The hyperfine ground state of a copper complex with 14 nuclei

A spin 1/2, S₁, has H = Σ A S₁·I (model values, MHz) with 1 × ⁶³Cu (I = 3/2, A = 30), 1 × ³⁵Cl (I = 3/2, A = 8), 8 × ¹⁴N (I = 1, A = 4) and 4 × ¹⁴N (I = 1, A = 3). Bound the lowest energy E₀.

Bounds are rounded outwards (lower ones down, upper ones up), term by term in the sums for δ. Errors come from the printed bounds.

E₀ is at least the sum of the minima of H's parts, and for spins a ≤ b a dot product lies between −a(b+1) and ab. Nucleus by nucleus, E₀ ≥ −30×(1/2)×(3/2 + 1) − 8×(1/2)×(3/2 + 1) − 8×4×(1/2)×(1 + 1) − 4×3×(1/2)×(1 + 1) = −91.5.

Call the groups' total spins S₂ to S₅. A star of bonds has no sign problem, so by Perron–Frobenius the ground state has each at its largest size, K = 3/2 for S₂, 3/2 for S₃, 8×1 = 8 for S₄ and 4×1 = 4 for S₅. Lieb–Mattis gives its total spin, S = |3/2 + 3/2 + 8 + 4 − 1/2| = 29/2. The collinear state gives E₀ ≤ −(1/2)×(30×3/2 + 8×3/2 + 4×8 + 3×4) = −50.5, and group by group E₀ ≥ −30×(1/2)×(3/2 + 1) − 8×(1/2)×(3/2 + 1) − 4×(1/2)×(8 + 1) − 3×(1/2)×(4 + 1) = −73.

Slice the couplings into nested layers, each with one coupling to a sum of spins S(…):
  22 S₁·S₂ ≥ −22×(1/2)×(3/2 + 1) = −27.5
  4 S₁·S(2,3) ≥ −4×(1/2)×(3 + 1) = −8
  S₁·S(2,3,4) ≥ −1×(1/2)×(11 + 1) = −6
  3 S₁·S(2,3,4,5) ≥ −3×(1/2)×(15 + 1) = −24
So E₀ ≥ −65.5.

For spin 1/2 and A > 0 the ground state has every group up and the central spin down, mixed with single flip-flops. Its energy is −ΣAK/2 − δ, where the secular equation reads δ = Σ A²K/(2ΣAK + 2δ − A). Here 2ΣAK = 202 and A²K = 30²×3/2 = 1350, 8²×3/2 = 96, 4²×8 = 128, 3²×4 = 36. The right side falls with δ, so upper and lower bounds alternate, starting from half the largest A:
  δ ≤ 15 gives δ ≥ 1350/202 + 96/224 + 128/228 + 36/229 ≥ 6.683 + 0.428 + 0.561 + 0.157 = 7.829
  δ ≥ 7.829 gives δ ≤ 1350/187.658 + 96/209.658 + 128/213.658 + 36/214.658 ≤ 7.194 + 0.458 + 0.6 + 0.168 = 8.42
  δ ≤ 8.42 gives δ ≥ 1350/188.84 + 96/210.84 + 128/214.84 + 36/215.84 ≥ 7.1489 + 0.4553 + 0.5957 + 0.1667 = 8.3666
  δ ≥ 8.3666 gives δ ≤ 1350/188.7332 + 96/210.7332 + 128/214.7332 + 36/215.7332 ≤ 7.153 + 0.4556 + 0.5961 + 0.1669 = 8.3716
So E₀ ≥ −(202/4 + 8.3716) = −58.8716, and E₀ ≤ −58.8666.

From above, couple spins of sizes a and b to c (a ⊗ b → c), step by step. In a coupled state Sᵢ acts as gᵢS(X) (projection theorem), with g = 1 at first. Joining X to Y adds the energy G times the product S(X)·S(Y), where G = Σ A gᵢgⱼ over the bonds between them:
  Align S(2,3,4) to 11: g = 3/22 for spin 3/2 and 8/11 for spin 8.
  S₁ with S(2,3,4), 1/2 ⊗ 11 → 21/2: product (120.75 − 0.75 − 132)/2 = −6, G = 30×(3/22) + 8×(3/22) + 4×(8/11) = 89/11, energy −534/11; g scales by (0.75 − 6)/120.75 = −1/23 and 24/23.
  S(1,2,3,4) with S₅, 21/2 ⊗ 4 → 29/2: product (224.75 − 120.75 − 20)/2 = 42, G = 3×(−1/23) = −3/23, energy −126/23.
So E₀ ≤ −534/11 − 126/23 < −54.023, with S = 29/2.

Diagonalizing 5 states certifies −58.8711 ≤ E₀ ≤ −58.8710 MHz. Measured from the upper end, and relative to the 8.371 that it gains below the collinear state, the errors are 390% for nuclei, 169% for groups, 79% for layers, <0.01% for δ's lower bound on E₀ and 58% for the coupled state. At total Sᶻ = 29/2, ⟨Sᶻ⟩ ≈ −0.420 for S₁, 1.430 for S₂, 1.496 for S₃, 7.995 for S₄ and 3.999 for S₅.